Three-photon Rabi model with a Kerr term: can a converged truncation be trusted?

A doublet (σz = ±1, σ₊ = σ₋† = |↑⟩⟨↓|) couples to an untruncated oscillator a. In units of a's quantum,
H = a†a + 0.5σz + 0.0125a†²a² + 0.1(a³ + a†³)(σ₊ + σ₋).
Among the states that H connects to |0,↓⟩ (no quanta), the lowest level seems to settle when a few are kept. Is that plateau the sector's ground energy?

Bounds are rounded outwards (lower ones down, upper ones up). Gaps and percentages come from the printed numbers, and the percentage for the plateau is rounded up.

a³σ₊ annihilates |0,↓⟩, and a†³σ₊ and a†³σ₋ alternately generate |0,↓⟩, |3,↑⟩, |6,↓⟩, |9,↑⟩, |12,↓⟩, …. In this chain d(n) = ⟨n|H|n⟩ and β(n) = ⟨n−1|H|n⟩², counting sites from 0.
|6j,↓⟩: d(2j) = 6j − 0.5 + 0.0125(6j)(6j−1) = 0.45j² + 5.925j − 0.5, β(2j) = 0.01(6j)(6j−1)(6j−2).
|6j+3,↑⟩: d(2j+1) = (6j+3) + 0.5 + 0.0125(6j+3)(6j+2) = 0.45j² + 6.375j + 3.575, β(2j+1) = 0.01(6j+3)(6j+2)(6j+1).
Thus d = −0.5, 3.575, 5.875, 10.4, 13.15, 18.125, 21.325, 26.75, … and β = 0, 0.06, 1.2, 5.04, 13.2, 27.3, 48.96, 79.8, ….

Cut after sites 1, 2, 3, 4, 6 and 8, the chain gives the upper bounds −0.51467110, −0.51537439, −0.51543199, −0.51543809, −0.51543903 and −0.51543906.

Further along, a flat wave of alternating sign has about this energy:
n | (d(n) + d(n+1))/2 | β(n+1) | β(n+2) | mean d minus both √β
2 | 8.1375 | 5.04 | 13.2 | 2.26
4 | 15.6375 | 27.3 | 48.96 | 3.42
10 | 43.5375 | 327.36 | 428.4 | 4.75
20 | 108.0375 | 2382.66 | 2745.6 | 6.83
40 | 304.5375 | 18157.26 | 19530 | 30.0
100 | 1434.0375 | 275433.06 | 283723.2 | 377
200 | 5116.5375 | 2181666.06 | 2214445.2 | 2151
400 | 19231.5375 | 17366532.06 | 17496889.2 | 10881

For any weight q > 0, a link can lower the energy by at most qψ(n)² + (β/q)ψ(n−1)², by a completed square. So H ≥ diag R, with R(n) = d(n) − q(n) − β(n+1)/q(n+1) and q(0) = 0. The weights q(2j) = 0.0125(6j)(6j−1) and q(2j+1) = 0.0125(6j+3)(6j+2) give
R(2j) = 0.45j² + 5.925j − 0.5 − 0.0125(6j)(6j−1) − 0.8(6j+1) = 1.2j − 1.3,
R(2j+1) = 0.45j² + 6.375j + 3.575 − 0.0125(6j+3)(6j+2) − 0.8(6j+4) = 1.2j + 0.3.
So the lowest energy is E ≥ R(0) = −1.3.

Now keep up to 8 sites exact. Beyond site 7, R(n) ≥ R(8) = 3.5 ≥ x = −0.51545, so there the pivots of H − x, eliminated inwards by p(n) = d(n) − x − β(n+1)/p(n+1), are at least q(n). From q(8) = 6.9, rounding down:
p(7): 27.26545 − 121.44/6.9 → 9.66545
p(6): 21.84045 − 79.8/9.66545 → 13.58423
p(5): 18.64045 − 48.96/13.58423 → 15.03627
p(4): 13.66545 − 27.3/15.03627 → 11.84984
p(3): 10.91545 − 13.2/11.84984 → 9.80151
p(2): 6.39045 − 5.04/9.80151 → 5.87624
p(1): 4.09045 − 1.2/5.87624 → 3.88623
p(0): 0.01545 − 0.06/3.88623 → 0.00001
All are positive, so E ≥ −0.51545. Each row below is a separate certificate, whose pivots keep more digits than the worked ones. With S = d(0) − E ≈ 0.0154:
last site kept | lower (pivots) | upper (chain cut there) | gap/S | time
1 | −0.564 | −0.514 | 3.2 | 5 ms
2 | −0.5232 | −0.5153 | 0.51 | 5 ms
3 | −0.51566 | −0.51543 | 0.015 | 5 ms
4 | −0.515471 | −0.515438 | 0.0021 | 6 ms
6 | −0.51543958 | −0.51543903 | 3.6e-5 | 6 ms
7 | −0.515439141 | −0.515439063 | 5.1e-6 | 4 ms

So the plateau is the lowest level, to within 0.0006% of S. The last trial state peaks on site 0, |0,↓⟩, with ⟨a†a⟩ ≈ 0.0128 and ⟨σz⟩ ≈ −0.992 (uncertified). The first bound is short by 5095% of S.